LiH₄⁶⁺ as a square pyramid: a lower bound from the local energy, built term by term

An electron moves around these fixed nuclei, with positions (x, y, z) in bohr:
  1: charge 3 at (0, 0, 0.036)
  2: charge 1 at (0.283, 0, −0.244)
  3: charge 1 at (0, 0.283, −0.244)
  4: charge 1 at (−0.283, 0, −0.244)
  5: charge 1 at (0, −0.283, −0.244)
E is the ground-state energy. In atomic units, without the constant repulsion between the nuclei, H = −∇²/2 + V, where V is the sum over the nuclei of −(charge)/(distance from the nucleus). Write Δ for ∇².
A variational calculation with many Gaussians gives E ≈ −13.785 (computed). The task is to prove a lower bound without a basis set.

Terms that are alike share a coefficient, and are written as sums:
  Σ is over all the nuclei
  Σ_A is over nucleus 1
  Σ_B is over nuclei 2, 3, 4 and 5
  Σ_K is over the pairs (1, 2), (1, 3), (1, 4) and (1, 5), 0.40 apart
  Σ_L is over the pairs (2, 3), (2, 5), (3, 4) and (4, 5), 0.40 apart
  Σ_M is over the pairs (2, 4) and (3, 5), 0.57 apart
Inside a sum, a is the electron's distance from the first nucleus and b from the second. So |∇a| = 1 and Δa = 2/a, and c = ∇a·∇b is the cosine of the angle between the directions to the two nuclei. Also r² = x² + y² + z².

The local energy of φ = exp(−S) is
  W = Hφ/φ = V + ΔS/2 − |∇S|²/2.
For any state ψ, integration by parts gives ⟨ψ|H − W|ψ⟩ = ∫|∇ψ − ψ∇φ/φ|²/2 ≥ 0, so E ≥ inf W (Barta's inequality). Here S must be finite inside the region. It may have cusps, but no kink across a surface, which would add a delta function to W. W is concave in the coefficients of S, so optimizing them is a convex problem with one constraint for each configuration, and only a few constraints are active. Adding a multiple of f to S changes W at the rate Δf/2 − ∇S·∇f. It can raise the best bound by at most its coefficient times the sum of these rates, weighted by the active constraints' Lagrange multipliers. Limits are for ε → 0⁺. Where W diverges, the constraint is that its leading coefficient is not negative, and the rates are those of that coefficient. The rates use the printed coefficients. Multipliers and optimized values are only computed. The multipliers add up to 1, apart from those where W diverges, and negligible ones are left out. “Proved” means that W ≥ the bound was verified for all configurations by interval arithmetic on boxes, with 1/r as a coordinate far away, and with each pole bounded through its coefficient. Proved bounds are rounded down, and the gaps and their percentages come from the bounds and E as printed.

Start with S = α Σ_A(a) + β Σ_B(a), a product of orbitals on all the nuclei. W's poles at the nuclei must not be negative, so α ≥ 3 and β ≥ 1. But far away all the ∇a are parallel, so |∇S|² tends to at least 49, and the best bound is only −49/2. S needs each cusp only near its own nucleus.

Each new term comes from a scan of simple ones, with additive constants sized from the variational calculation. Every candidate in turn is added, with all the coefficients roughly optimized, and one is picked by how close its bound comes to the computed E, with a penalty for a long formula. The other candidates shown are sampled afterwards, favouring those that gain, but leaving out any that beat it or nearly tie. Pairs of the candidates shown are tried too, though some may be skipped. A pair is kept only if it looks clearly better than those tried that include the term picked and have no tiny coefficient. The search also tries dropping a term that it added earlier, or changing any additive constant in it. These tries are reported only when they are adopted.

Round 1. About 170 candidates are tried for a term γf, including these:
  f = z²/(0.03 + r²), Δf = 2/(0.03 + r²) − 14z²/(0.03 + r²)² + 8r²z²/(0.03 + r²)³.
  f = Σ_K(ln(a + b)), Δf = Σ_K(2/(a(a + b)) + 2/(b(a + b)) − 2(1 + c)/(a + b)²).
  f = Σ_L((a − b)⁴), Δf = Σ_L(8(a − b)³/a − 8(a − b)³/b + 24(1 − c)(a − b)²).
  f = Σ_M((a − b)⁴), Δf = Σ_M(8(a − b)³/a − 8(a − b)³/b + 24(1 − c)(a − b)²).
  f = Σ_K(a/(0.3 + b)), Δf = Σ_K(2/(a(0.3 + b)) − 2a/(b(0.3 + b)²) − 2c/(0.3 + b)² + 2a/(0.3 + b)³).
  f = ln(5 Σ_A(exp(−1.5a)) + Σ_B(exp(−1.5a))).
  f = Σ_K((a − b)³), Δf = Σ_K(−6a²/b + 30a + 6b²/a − 30b − 12ac + 12bc).
With all the coefficients optimized again:
  f | best γ | bound
  z²/(0.03 + r²) | no gain (meaning under about 1% of what is left to gain)
  Σ_K(ln(a + b)) | 0.043 | −20.35
  Σ_L((a − b)⁴) | −1.1 | −17.68
  Σ_M((a − b)⁴) | −0.77 | −16.61
  Σ_K(a/(0.3 + b)) | −0.27 | −15.60
  ln(5 Σ_A(exp(−1.5a)) + Σ_B(exp(−1.5a))) | −4.0 | −14.15
  Σ_K((a − b)³) | no gain
Keep ln(5 Σ_A(exp(−1.5a)) + Σ_B(exp(−1.5a))), so that S = α Σ_A(a) + β Σ_B(a) + γ ln(5 Σ_A(exp(−1.5a)) + Σ_B(exp(−1.5a))).
With γ = −4, β = −0.09 and α = −0.96, E ≥ −14.17 is proved, which leaves a gap of 0.39 to the computed E.
At the optimum, the active constraints are:
  (1) (0.16, 0.16, 0.09), 0.23 from nucleus 1: multiplier 0.66
  (2) (0.39, 0, −0.28), 0.11 from nucleus 2: multiplier 0.19
  (3) (0, 0, −0.28), 0.29 from nuclei 2, 3, 4 and 5: multiplier 0.15

Round 2. About 160 candidates are tried for a term δf, including these:
  f = Σ_L(1/(a² + b²)), Δf = Σ_L(−12/(a² + b²)² + 8a²/(a² + b²)³ + 8b²/(a² + b²)³ + 16abc/(a² + b²)³).
  f = Σ_K(ln(a² + b²)), Δf = Σ_K(12/(a² + b²) − 4a²/(a² + b²)² − 4b²/(a² + b²)² − 8abc/(a² + b²)²).
  f = √(0.1 + r²), Δf = 3/√(0.1 + r²) − r²/((0.1 + r²)√(0.1 + r²)).
  f = √(0.03 + r²), Δf = 3/√(0.03 + r²) − r²/((0.03 + r²)√(0.03 + r²)).
  f = 1/Σ(1/(0.2 + a)), for which, with m for the sum, ∇m = Σ((−1/(0.2 + a)²)∇a), Δm = Σ(2/(0.2 + a)³ − 2/(a(0.2 + a)²)) and Δf = 2|∇m|²/m³ − Δm/m².
  f = ln(10 Σ_A(exp(−6a)) + Σ_B(exp(−6a))).
With all the coefficients optimized again:
  f | rates at (1), (2), (3) | weighted sum | best δ | bound
  Σ_L(1/(a² + b²)) | 110, 160, −240 | 67 | 0.00038 | −14.14
  Σ_K(ln(a² + b²)) | −14, −37, 42 | −10 | −0.0049 | −14.13
  √(0.1 + r²) | 0.89, −1.5, 1.3 | 0.50 | 0.39 | −13.99
  √(0.03 + r²) | 0.71, −1.9, 1.2 | 0.29 | 0.28 | −14.08
  1/Σ(1/(0.2 + a)) | −0.16, 0.30, 0.17 | −0.023 | no gain
  ln(10 Σ_A(exp(−6a)) + Σ_B(exp(−6a))) | −0.82, −4.2, 0.31 | −1.3 | −0.016 | −14.14
Keep √(0.1 + r²), so that S = α Σ_A(a) + β Σ_B(a) + γ ln(5 Σ_A(exp(−1.5a)) + Σ_B(exp(−1.5a))) + δ√(0.1 + r²).
With δ = 0.4, γ = −4.44, β = −0.154 and α = −1.618, E ≥ −14 is proved, which leaves a gap of 0.22.
At the optimum, the active constraints are:
  (1) (0.2, 0.2, 0.05), 0.28 from nucleus 1: multiplier 0.46
  (2) (0, 0, −0.43), 0.34 from nuclei 2, 3, 4 and 5: multiplier 0.32
  (3) (0.46, 0, −0.28), 0.18 from nucleus 2: multiplier 0.12
  (4) (0, 0, 0.09), 0.054 from nucleus 1: multiplier 0.05
  (5) (0, 0, −0.21), 0.25 from nucleus 1: multiplier 0.05

Round 3. About 150 candidates are tried for a term ηf, including these:
  f = Σ_M(1/(0.3 + ab)), Δf = Σ_M(−2a/(b(0.3 + ab)²) − 2b/(a(0.3 + ab)²) − 2c/(0.3 + ab)² + 2a²/(0.3 + ab)³ + 2b²/(0.3 + ab)³ + 4abc/(0.3 + ab)³).
  f = Σ_L(ab/(0.1 + a + b)), Δf = Σ_L(2a/(b(0.1 + a + b)) + 2b/(a(0.1 + a + b)) + 2c/(0.1 + a + b) − 2a(2 + c)/(0.1 + a + b)² − 2b(2 + c)/(0.1 + a + b)² + 4ab(1 + c)/(0.1 + a + b)³).
  f = ln(0.03 Σ_A(exp(−2.5a)) + Σ_B(exp(−2.5a))).
  f = Σ_L(ln(0.03 + ab)), Δf = Σ_L(2a/(b(0.03 + ab)) + 2b/(a(0.03 + ab)) + 2c/(0.03 + ab) − a²/(0.03 + ab)² − b²/(0.03 + ab)² − 2abc/(0.03 + ab)²).
  f = Σ_M(1/(a² + b²)), Δf = Σ_M(−12/(a² + b²)² + 8a²/(a² + b²)³ + 8b²/(a² + b²)³ + 16abc/(a² + b²)³).
With all the coefficients optimized again:
  f | rates at (1), (2), (3), (4), (5) | weighted sum | best η | bound
  Σ_M(1/(0.3 + ab)) | 8.7, 0.59, 12, 13, −16 | 5.5 | 0.024 | −13.913
  Σ_L(ab/(0.1 + a + b)) | −1.4, 0.23, −2.1, −2.6, 4.5 | −0.73 | −0.054 | −13.976
  ln(0.03 Σ_A(exp(−2.5a)) + Σ_B(exp(−2.5a))) | 1.6, −0.30, 1.7, 2.8, −6.3 | 0.67 | no gain
  Σ_L(ln(0.03 + ab)) | −19, −1.4, −30, −29, 51 | −12 | −0.0049 | −13.947
  Σ_M(1/(a² + b²)) | 43, −36, 45, 58, −470 | −6.9 | no gain
Keep Σ_M(1/(0.3 + ab)), so that S = α Σ_A(a) + β Σ_B(a) + γ ln(5 Σ_A(exp(−1.5a)) + Σ_B(exp(−1.5a))) + δ√(0.1 + r²) + η Σ_M(1/(0.3 + ab)).
With η = 0.024, δ = 0.48, γ = −4.74, β = −0.155 and α = −1.927, E ≥ −13.916 is proved, which leaves a gap of 0.13.
At the optimum, the active constraints are:
  (1) (0.23, 0.23, 0.01), 0.33 from nucleus 1: multiplier 0.37
  (2) (0.41, 0, −0.24), 0.13 from nucleus 2: multiplier 0.34
  (3) (0, 0, −0.08), 0.12 from nucleus 1: multiplier 0.18
  (4) (0.2, 0.2, 0.42), 0.48 from nucleus 1: multiplier 0.11

Round 4. About 130 candidates are tried for a term ζf, including these:
  f = Σ_K(ab/(a + b)), Δf = Σ_K(2a/(b(a + b)) + 2b/(a(a + b)) + 2c/(a + b) − 2a(2 + c)/(a + b)² − 2b(2 + c)/(a + b)² + 4ab(1 + c)/(a + b)³).
  f = Σ_M(1/(a + b)), Δf = Σ_M(−2/(a(a + b)²) − 2/(b(a + b)²) + 4(1 + c)/(a + b)³).
  f = Σ_L(1/(a + b)), Δf = Σ_L(−2/(a(a + b)²) − 2/(b(a + b)²) + 4(1 + c)/(a + b)³).
  f = Σ_L((a − b)⁴).
  f = z²/√(0.1 + r²), Δf = −7z²/((0.1 + r²)√(0.1 + r²)) + 3r²z²/((0.1 + r²)²√(0.1 + r²)) + 2/√(0.1 + r²).
  f = Σ_K(ln(a² + b²)).
  f = z/(0.3 + r²), Δf = 8r²z/(0.3 + r²)³ − 10z/(0.3 + r²)².
With all the coefficients optimized again:
  f | rates at (1), (2), (3), (4) | weighted sum | best ζ | bound
  Σ_K(ab/(a + b)) | −2.5, −1.8, 8.7, −6.1 | −0.64 | −0.011 | −13.908
  Σ_M(1/(a + b)) | 9.2, 11, −30, 7.0 | 2.5 | 0.0022 | −13.910
  Σ_L(1/(a + b)) | 20, 28, −38, 14 | 12 | 0.0041 | −13.885
  Σ_L((a − b)⁴) | −0.085, −1.4, 0, 0.044 | −0.50 | −0.098 | −13.877
  z²/√(0.1 + r²) | 2.2, 0.62, 1.6, −4.1 | 0.86 | 0.0054 | −13.910
  Σ_K(ln(a² + b²)) | −22.2, −37.4, 159, −42.8 | 3.0 | no gain
  z/(0.3 + r²) | −2.7, 1.6, 9.7, −5.1 | 0.73 | 0.041 | −13.891
Keep Σ_L((a − b)⁴), so that S = α Σ_A(a) + β Σ_B(a) + γ ln(5 Σ_A(exp(−1.5a)) + Σ_B(exp(−1.5a))) + δ√(0.1 + r²) + η Σ_M(1/(0.3 + ab)) + ζ Σ_L((a − b)⁴).
With ζ = −0.1, η = 0.027, δ = 0.48, γ = −4.63, β = −0.14 and α = −1.82, E ≥ −13.883 is proved, which leaves a gap of 0.098.
At the optimum, the active constraints are:
  (1) (0.176, 0.176, −0.051), 0.26 from nucleus 1: multiplier 0.59
  (2) (0.368, 0, −0.364), 0.15 from nucleus 2: multiplier 0.25
  (3) (0.3, 0, 0.48), 0.54 from nucleus 1: multiplier 0.14
  (4) (0, 0, 0), 0.036 from nucleus 1: multiplier 0.02

Round 5. About 120 candidates are tried for a term κf, including these:
  f = ln(0.2 Σ_A(exp(−3a)) + Σ_B(exp(−3a))).
  f = Σ_L(1/(a + b)).
  f = Σ_K(1/(0.3 + ab)), Δf = Σ_K(−2a/(b(0.3 + ab)²) − 2b/(a(0.3 + ab)²) − 2c/(0.3 + ab)² + 2a²/(0.3 + ab)³ + 2b²/(0.3 + ab)³ + 4abc/(0.3 + ab)³).
  f = Σ_K(1/(0.03 + ab)), Δf = Σ_K(−2a/(b(0.03 + ab)²) − 2b/(a(0.03 + ab)²) − 2c/(0.03 + ab)² + 2a²/(0.03 + ab)³ + 2b²/(0.03 + ab)³ + 4abc/(0.03 + ab)³).
One more from the sample is left out, because its weighted sum of rates is unreliable.
With all the coefficients optimized again:
  f | rates at (1), (2), (3), (4) | weighted sum | best κ | bound
  ln(0.2 Σ_A(exp(−3a)) + Σ_B(exp(−3a))) | −1.95, −0.598, 9.91, −16.1 | −0.23 | −0.026 | −13.872
  Σ_L(1/(a + b)) | 5.9, 30, 13, −29 | 12 | 0.0026 | −13.852
  Σ_K(1/(0.3 + ab)) | −2.1, 21, 40, −360 | 2.4 | no gain
  Σ_K(1/(0.03 + ab)) | 257, 324, 125, −13400 | −18 | no gain
Keep Σ_L(1/(a + b)), so that S = α Σ_A(a) + β Σ_B(a) + γ ln(5 Σ_A(exp(−1.5a)) + Σ_B(exp(−1.5a))) + δ√(0.1 + r²) + η Σ_M(1/(0.3 + ab)) + ζ Σ_L((a − b)⁴) + κ Σ_L(1/(a + b)).
With κ = 0.0027, ζ = −0.09, η = 0.022, δ = 0.42, γ = −4.47, β = −0.116 and α = −1.654, E ≥ −13.855 is proved, which leaves a gap of 0.070.

In all, S = −1.654 Σ_A(a) − 0.116 Σ_B(a) − 4.47 ln(5 Σ_A(exp(−1.5a)) + Σ_B(exp(−1.5a))) + 0.42√(0.1 + r²) + 0.022 Σ_M(1/(0.3 + ab)) − 0.09 Σ_L((a − b)⁴) + 0.0027 Σ_L(1/(a + b))
gives E ≥ −13.855. The gap is 0.51% of the binding energy, −E.